A sum of squares for six Majorana fermions with seven couplings

The γᵢ are Hermitian, with γᵢγⱼ + γⱼγᵢ = 2δᵢⱼ, and act on 8 states, of both fermion parities. A string is a Hermitian product such as iγ₁γ₂, and squares to 1. Enclose the lowest eigenvalue E₀ of
  (a) H = −iγ₁γ₂ − iγ₂γ₄ − 2iγ₃γ₆ + γ₁γ₂γ₃γ₆ − 2γ₁γ₂γ₄γ₆ − 2γ₁γ₃γ₅γ₆ + γ₂γ₃γ₄γ₆
  (b) H = −2iγ₁γ₂ + 2iγ₂γ₄ − iγ₃γ₆ + 2γ₁γ₂γ₃γ₆ + 2γ₁γ₂γ₄γ₆ − 2γ₁γ₃γ₅γ₆ + γ₂γ₃γ₄γ₆
  (c) H = iγ₁γ₂ + iγ₂γ₄ + iγ₃γ₆ − γ₁γ₂γ₃γ₆ − γ₁γ₂γ₄γ₆ + γ₁γ₃γ₅γ₆ + γ₂γ₃γ₄γ₆

Bounds are rounded outwards (lower ones down, upper ones up). Unless stated otherwise, percentages come from the rounded numbers as printed.

(a) Giving each term its own lowest eigenvalue, E₀ ≥ −10. The aim is to write the energy as a constant plus squares A†A, whose means cannot be negative. Take
  A₁ = 8γ₁γ₂γ₄γ₆ − 2γ₃γ₄ + 3iγ₄γ₆ − 6γ₂γ₃γ₄γ₅
    A₁†A₁ = 113 + 32γ₁γ₂γ₃γ₆ − 48iγ₁γ₂ − 96γ₁γ₃γ₅γ₆ + 12iγ₃γ₆
  A₂ = 10γ₆ + 9iγ₃ + 8γ₁γ₂γ₄ − 4γ₂γ₃γ₄ − 3γ₁γ₄γ₆
    A₂†A₂ = 270 − 180iγ₃γ₆ − 160γ₁γ₂γ₄γ₆ + 80γ₂γ₃γ₄γ₆ − 72iγ₂γ₄ + 24γ₁γ₂γ₃γ₆
Let W = 5A₁†A₁ + 3A₂†A₂, and compare it with the energy term by term:
operator | coefficient in W | in 240H
iγ₁γ₂ | 5·(−48) = −240 | −240
iγ₂γ₄ | 3·(−72) = −216 | −240
iγ₃γ₆ | 5·12 + 3·(−180) = −480 | −480
γ₁γ₂γ₃γ₆ | 5·32 + 3·24 = 232 | 240
γ₁γ₂γ₄γ₆ | 3·(−160) = −480 | −480
γ₁γ₃γ₅γ₆ | 5·(−96) = −480 | −480
γ₂γ₃γ₄γ₆ | 3·80 = 240 | 240
1 | 5·113 + 3·270 = 1375 | 0
So 240H = W − 1375 − 24iγ₂γ₄ + 8γ₁γ₂γ₃γ₆. As ⟨W⟩ ≥ 0 and no string's mean exceeds 1 in size, E₀ ≥ (−1375 − 24 − 8)/240 = −5.8625.

For an upper bound, start from the state with iγ₂γ₄ = iγ₃γ₅ = 1, iγ₁γ₆ = −1. With c = cos θ and s = sin θ, U = exp(iθG/2) has U†PU = cP + i·sPG if P anticommutes with G. Apply U in turn for
  G = iγ₁γ₃, c₁ = 15/17, s₁ = −8/17
  G = γ₂γ₃γ₅γ₆, c₂ = 15/17, s₂ = −8/17
  G = iγ₃γ₄, c₃ = 40/41, s₃ = 9/41
Only products of the fixed strings have nonzero means in the starting state, so ⟨iγ₁γ₂⟩ = −s₂ = 8/17, ⟨iγ₂γ₄⟩ = ⟨γ₁γ₃γ₅γ₆⟩ = c₂c₃ = 600/697, ⟨iγ₃γ₆⟩ = −s₁c₃ − c₁s₂s₃ = 6520/11849, ⟨γ₁γ₂γ₃γ₆⟩ = −s₁s₂c₃ − c₁s₃ = −4855/11849, ⟨γ₁γ₂γ₄γ₆⟩ = c₁c₃ − s₁s₂s₃ = 9624/11849, ⟨γ₂γ₃γ₄γ₆⟩ = −s₁c₂ = 120/289. This gives ⟨H⟩ = −8/17 − 600/697 − 2·(6520/11849) − 4855/11849 − 2·(9624/11849) − 2·(600/697) + 120/289 ≤ −5.7725.

Hence −5.8625 ≤ E₀ ≤ −5.7725, a gap of 1.6% of the trial energy's depth below the spectrum's mean (at 0). Numerically (uncertified) E₀ ≈ −5.7895, so the lower bound has 81% of the slack. Of the unrounded lower bound's slack in the ground state, in shares rounded to add up, the squares in turn hold 23%, 26%, and the leftover terms 51%.

(b) Term by term, E₀ ≥ −12. Take
  A₁ = 4iγ₃γ₆ − 5γ₂γ₅ − 12iγ₁γ₅ + 2iγ₂γ₃γ₅γ₆ + 5γ₁γ₂γ₄γ₅
    A₁†A₁ = 214 − 96γ₁γ₃γ₅γ₆ + 40iγ₁γ₂γ₃γ₄γ₅γ₆ − 120iγ₁γ₂ + 20iγ₃γ₆ + 48γ₁γ₂γ₃γ₆ + 120iγ₂γ₄
  A₂ = 8 − 4iγ₃γ₆ + 3γ₁γ₂γ₃γ₆ + 6γ₁γ₂γ₄γ₆ + 3γ₂γ₃γ₄γ₆
    A₂² = 134 − 64iγ₃γ₆ + 48γ₁γ₂γ₃γ₆ + 96γ₁γ₂γ₄γ₆ + 48γ₂γ₃γ₄γ₆ + 24iγ₁γ₂ − 24iγ₂γ₄
Let W = A₁†A₁ + A₂²:
operator | in W | in 48H
iγ₁γ₂ | −120 + 24 = −96 | −96
iγ₂γ₄ | 120 − 24 = 96 | 96
iγ₃γ₆ | 20 − 64 = −44 | −48
γ₁γ₂γ₃γ₆ | 48 + 48 = 96 | 96
γ₁γ₂γ₄γ₆ | 96 | 96
γ₁γ₃γ₅γ₆ | −96 | −96
γ₂γ₃γ₄γ₆ | 48 | 48
iγ₁γ₂γ₃γ₄γ₅γ₆ | 40 | 0
1 | 214 + 134 = 348 | 0
So 48H = W − 348 − 4iγ₃γ₆ − 40iγ₁γ₂γ₃γ₄γ₅γ₆. Thus E₀ ≥ (−348 − 4 − 40)/48 = −49/6 ≥ −8.1667.

For an upper bound, start from the state with iγ₂γ₄ = −1, iγ₁γ₅ = iγ₃γ₆ = 1. Apply U in turn for
  G = iγ₁γ₄, c₁ = 4/5, s₁ = −3/5
  G = γ₁γ₂γ₃γ₄, c₂ = 4/5, s₂ = −3/5
Then ⟨iγ₁γ₂⟩ = −s₁ = 3/5, ⟨iγ₂γ₄⟩ = −c₁ = −4/5, ⟨iγ₃γ₆⟩ = c₂ = 4/5, ⟨γ₁γ₂γ₃γ₆⟩ = s₁c₂ = −12/25, ⟨γ₁γ₂γ₄γ₆⟩ = s₂ = −3/5, ⟨γ₁γ₃γ₅γ₆⟩ = c₁ = 4/5, ⟨γ₂γ₃γ₄γ₆⟩ = −c₁c₂ = −16/25. This gives ⟨H⟩ = −2·(3/5) + 2·(−4/5) − 4/5 + 2·(−12/25) + 2·(−3/5) − 2·(4/5) − 16/25 = −8.

Hence −8.1667 ≤ E₀ ≤ −8, a gap of 2.1% of the trial energy's depth below the spectrum's mean (at 0). Numerically E₀ ≈ −8.0309, so the lower bound has 81% of the slack. The squares hold 14%, 75%, and the leftover terms 11%.

(c) Term by term, E₀ ≥ −7. Take
  A₁ = iγ₁γ₂ + 5γ₁γ₂γ₄γ₆ + γ₃γ₄ − iγ₁γ₆ − iγ₄γ₆ + 3γ₂γ₃γ₄γ₅
    A₁†A₁ = 38 − 10iγ₄γ₆ + 2γ₁γ₂γ₄γ₆ − 10γ₁γ₂γ₃γ₆ + 10iγ₂γ₄ + 10iγ₁γ₂ + 30γ₁γ₃γ₅γ₆ + 2iγ₃γ₆ − 6iγ₁γ₂γ₃γ₄γ₅γ₆
  A₂ = 2 + 6iγ₁γ₂ + 2iγ₃γ₆ − 4γ₁γ₂γ₃γ₆ + 5iγ₄γ₆ + 5iγ₁γ₃γ₄γ₆
    A₂†A₂ = 110 + 40iγ₁γ₂ + 56iγ₃γ₆ − 40γ₁γ₂γ₃γ₆ + 20iγ₄γ₆ − 60γ₁γ₂γ₄γ₆ + 60γ₂γ₃γ₄γ₆ + 40iγ₂γ₄
Let W = 2A₁†A₁ + A₂†A₂:
operator | in W | in 60H
iγ₁γ₂ | 2·10 + 40 = 60 | 60
iγ₂γ₄ | 2·10 + 40 = 60 | 60
iγ₃γ₆ | 2·2 + 56 = 60 | 60
γ₁γ₂γ₃γ₆ | 2·(−10) − 40 = −60 | −60
γ₁γ₂γ₄γ₆ | 2·2 − 60 = −56 | −60
γ₁γ₃γ₅γ₆ | 2·30 = 60 | 60
γ₂γ₃γ₄γ₆ | 60 | 60
iγ₄γ₆ | 2·(−10) + 20 = 0 | 0
iγ₁γ₂γ₃γ₄γ₅γ₆ | 2·(−6) = −12 | 0
1 | 2·38 + 110 = 186 | 0
So 60H = W − 186 − 4γ₁γ₂γ₄γ₆ + 12iγ₁γ₂γ₃γ₄γ₅γ₆. Thus E₀ ≥ (−186 − 4 − 12)/60 = −101/30 ≥ −3.3667.

For an upper bound, start from the state with iγ₂γ₄ = iγ₃γ₆ = −1, iγ₁γ₅ = 1. Apply U in turn for
  G = γ₁γ₂γ₃γ₄, c₁ = 3/5, s₁ = −4/5
  G = iγ₁γ₄, c₂ = 24/25, s₂ = 7/25
  G = iγ₂γ₅, c₃ = 40/41, s₃ = −9/41
Then ⟨iγ₁γ₂⟩ = −s₂c₃ − c₁c₂s₃ = −752/5125, ⟨iγ₂γ₄⟩ = ⟨γ₁γ₃γ₅γ₆⟩ = −c₂c₃ + c₁s₂s₃ = −4989/5125, ⟨iγ₃γ₆⟩ = −c₁ = −3/5, ⟨γ₁γ₂γ₃γ₆⟩ = −c₁s₂c₃ − c₂s₃ = 48/1025, ⟨γ₁γ₂γ₄γ₆⟩ = −s₁c₃ = 32/41, ⟨γ₂γ₃γ₄γ₆⟩ = c₁c₂c₃ − s₂s₃ = 639/1025. This gives ⟨H⟩ = −752/5125 − 4989/5125 − 3/5 − 48/1025 − 32/41 − 4989/5125 + 639/1025 = −594/205 ≤ −2.8975.

Hence −3.3667 ≤ E₀ ≤ −2.8975, a gap of 16% of the trial energy's depth below the spectrum's mean (at 0). Numerically E₀ ≈ −3.3245, so the upper bound has 91% of the slack. The squares hold 20%, 70%, and the leftover terms 10%.